Electrons at fillings 2/9, 2/5 and 4/7 of the n = 3 Landau level, in a square quantum well

Spin-polarized electrons on the infinite plane are confined to the n = 3 Landau level, with ν particles per flux quantum. Lengths are in magnetic lengths ℓ, and energies in e²/ℓ. The heights z and z′ are averaged over the lowest subband of a well of width 3, with density ∝ sin²(πz/3). The pair potential is v(r) = ⟨1/√(r² + (z − z′)²)⟩, with transform v̂(k) = (2π/k)⟨exp(−k|z − z′|)⟩. The level's form factor is F = 1 − (3/2)x + (3/8)x² − (1/48)x³, with x = k². We bound ε, the least interaction energy per particle less the uniform mean field, in this projected model.

Bounds are rounded outwards: lower ones and their terms down, and upper ones (the trial states' energies) up. Gaps and percentages come from the printed numbers.

The guiding centres Rⱼ have a structure factor s = ⟨|Σⱼ exp(ik·Rⱼ)|²⟩/N ≥ 0, averaged over angles and without the mean density's peak. Write x = k² and [f] = ∫s f exp(−x/2) dx. A particle has on average aₘ = 2ν − 2(−1)ᵐ + [Lₘ] ≥ 0 partners of relative angular momentum m, with Laguerre's Lₘ(x). The statistics make aₘ = 0 for even m. Pairs of holes can't be negative in number either, so aₘ ≥ 8 − 4/ν for odd m. With U = (1 − (3/2)x + (3/8)x² − (1/48)x³)² v̂/(4π), ε = ε₀ + [U]/2, where ε₀ = −½∫U exp(−x/2) dx = −0.233741, rounded down. Since s ≥ 0, any W ≤ U has [W] ≤ [U]. A certificate is a W whose moment the constraints bound from below. Interval arithmetic proves each inequality for all x > 0.

Those are the pair constraints. For three-fermion operators O, ⟨O†O + OO†⟩ ≥ 0 gives matrix conditions on the same unknowns. T2 is for a pair with odd m and a hole with angular momentum j about it, up to some m + j. Its diagonal is aₘ/4 + [ψ] ≥ 1, where ψ = 2(i!/(i + l)!) xˡ Lᵢ⁽ˡ⁾(x)² exp(−x/2), i = min(m, j) and l = |m − j|. T1 is for three particles, up to some total angular momentum, and starts with 3a₁ + a₃ ≥ 16 − 16/(3ν).

ν = 2/9.
W = 0.0224L₀ + 0.0083L₂ + 0.0037L₃ + 0.0099L₄ + 0.0081L₅ + 0.0135L₆ + 0.0044L₇ = 0.0703 − 0.2196x + 0.4547x²/2 − 0.5483x³/6 + 0.4069x⁴/24 − 0.1815x⁵/120 + 0.0443x⁶/720 − 0.0044x⁷/5040 ≤ U

x | 0.5 | 0.8 | 2 | 4.2 | 7 | 10 | 15
U | 0.05562 | 0.00030 | 0.07755 | 0.00498 | 0.1835 | 0.3171 | 1.699
W | 0.00693 | −0.00020 | 0.03613 | 0.00454 | 0.1348 | 0.3153 | 0.9382

So [W] = 0.0758 − 0.1406ν + 0.0037a₃ + 0.0081a₅ + 0.0044a₇, and ε ≥ −0.23375 + 0.02227 = −0.21148.

ν = 2/5. Use T2 for m = 5 and j = 4, with ψ = (2/5)x(5 − 10x + 5x² − (5/6)x³ + (1/24)x⁴)² exp(−x/2). The optimum with pair constraints alone violates it, with a₅/4 + [ψ] = 0.702.
W = 0.01158L₀ + 0.00714L₂ + 0.00447L₄ + 0.0032825L₅ + 0.00972L₆ + 0.00194L₇ + 0.00393ψ = 0.0381325 − 0.1204725x + 0.253325x²/2 − 0.313005x³/6 + 0.2345825x⁴/24 − 0.1023425x⁵/120 + 0.0233x⁶/720 − 0.00194x⁷/5040 + 0.00393ψ ≤ U

x | 0.5 | 0.8 | 2 | 4.6 | 7 | 10.3 | 15
U | 0.05562 | 0.00030 | 0.07755 | 5×10⁻⁶ | 0.1835 | 0.2864 | 1.699
W | 0.00443 | −0.00012 | 0.01877 | −0.00001 | 0.1433 | 0.2859 | 1.697

So [W] = 0.059305 − 0.076265ν + 0.0023a₅ + 0.00194a₇ + 0.00393(a₅/4 + [ψ] − 1), and ε ≥ −0.23375 + 0.01439 = −0.21936.

ν = 4/7. Use T2 for m = 5 and j = 4, with ψ = (2/5)x(5 − 10x + 5x² − (5/6)x³ + (1/24)x⁴)² exp(−x/2). The optimum with pair constraints alone violates it, with a₅/4 + [ψ] = 0.711.
W = 0.0115L₀ + 0.0071L₂ + 0.0044L₄ + 0.0033L₅ + 0.0097L₆ + 0.0019L₇ + 0.004ψ = 0.0379 − 0.1198x + 0.2519x²/2 − 0.3111x³/6 + 0.2329x⁴/24 − 0.1014x⁵/120 + 0.023x⁶/720 − 0.0019x⁷/5040 + 0.004ψ ≤ U

x | 0.5 | 0.8 | 2 | 4.6 | 7 | 10.3 | 15
U | 0.05562 | 0.00030 | 0.07755 | 5×10⁻⁶ | 0.1835 | 0.2864 | 1.699
W | 0.00441 | −0.00014 | 0.01870 | −0.00007 | 0.1432 | 0.2857 | 1.661

So [W] ≥ 0.01988 + 0.0023(a₅ − 1) + 0.0019(a₇ − 1) + 0.004(a₅/4 + [ψ] − 1), and ε ≥ −0.23375 + 0.00994 = −0.22381.

Upper bounds come from Hartree–Fock states. Uniform occupation gives νε₀, and each density wave adds its direct energy less its exchange.

State | ν = 2/9 | ν = 2/5 | ν = 4/7
uniform occupation | −0.0519 | −0.0934 | −0.1335
stripes | −0.1785 (period 7.1) | −0.1988 (period 7.1) | −0.2091 (period 7.2)
triangular Wigner crystal | −0.1745 | −0.1877 | −0.2017 (of holes)
triangular crystal of 2-particle bubbles | −0.1925 | −0.1889 | −0.2004 (of holes)
triangular crystal of 3-particle bubbles | −0.1791 | −0.1999 | −0.2082 (of holes)
triangular crystal of 4-particle bubbles | −0.1477 | −0.2013 | −0.2104 (of holes)
triangular crystal of 5-particle bubbles | – | −0.1946 | −0.2073 (of holes)

Optimized lower bounds follow, first from the pair constraints up to a given m, and last with one group of them left out.

Constraints | ν = 2/9 | ν = 2/5 | ν = 4/7 | Time
s ≥ 0 alone | −0.2338 | −0.2338 | −0.2338 | –
m ≤ 1 | −0.2338 | −0.2338 | −0.2338 | 0.05 s
m ≤ 3 | −0.2338 | −0.2338 | −0.2338 | 0.05 s
m ≤ 5 | −0.2338 | −0.2338 | −0.2338 | 0.06 s
m ≤ 7 | −0.2112 | −0.2199 | −0.2242 | 0.08 s
m ≤ 11 | −0.2059 | −0.2194 | −0.2240 | 0.2 s
m ≤ 15 | −0.2058 | −0.2194 | −0.2240 | 0.2 s
m ≤ 19 | −0.2057 | −0.2194 | −0.2240 | 0.2 s
pairs and T1 to 15 | −0.2057 | −0.2167 | −0.2208 | 0.3 s
pairs and T2 to 4 | −0.2057 | −0.2194 | −0.2240 | 0.2 s
pairs and T2 to 10 | −0.2053 | −0.2145 | −0.2200 | 0.6 s
pairs and T1 to 15 and T2 to 16 | −0.2048 | −0.2133 | −0.2191 | 1.7 s
m ≤ 19 without the statistics' zeros | −0.2059 | −0.2195 | −0.2240 | –
m ≤ 19 without aₘ ≥ 0 | −0.2177 | −0.2214 | −0.2240 | –
m ≤ 19 without hole pairs | – | – | −0.2249 | –

With gaps relative to the best trial state's gain over uniform occupation:
At ν = 2/9, −0.2048 ≤ ε ≤ −0.1925 (8.7%); T1 and T2 close 6.8% of the gap that pairs leave.
At ν = 2/5, −0.2133 ≤ ε ≤ −0.2013 (11%); T1 and T2 close 34% of the gap that pairs leave.
At ν = 4/7, −0.2191 ≤ ε ≤ −0.2104 (11%); T1 and T2 close 36% of the gap that pairs leave.

The first amplitudes at the relaxations' optima are uncertified, and 0 means under 0.0005.

m | 1 | 3 | 5 | 7
pseudopotential Vₘ | 0.306 | 0.270 | 0.244 | 0.212
ν = 2/9: aₘ with pair constraints | 0.94 | 0 | 0 | 0
with T1 and T2 | 0.97 | 0 | 0 | 0
in the best trial state | 1.00 | 0.02 | 0.12 | 0.41
ν = 2/5: aₘ with pair constraints | 2.00 | 0.93 | 0 | 0
with T1 and T2 | 1.80 | 0.93 | 0.56 | 0.39
in the best trial state | 1.82 | 1.04 | 0.90 | 1.04
ν = 4/7: aₘ with pair constraints | 2.48 | 2.02 | 1.00 | 1.00
with T1 and T2 | 2.43 | 1.79 | 1.58 | 1.47
in the best trial state | 2.38 | 1.86 | 1.83 | 1.94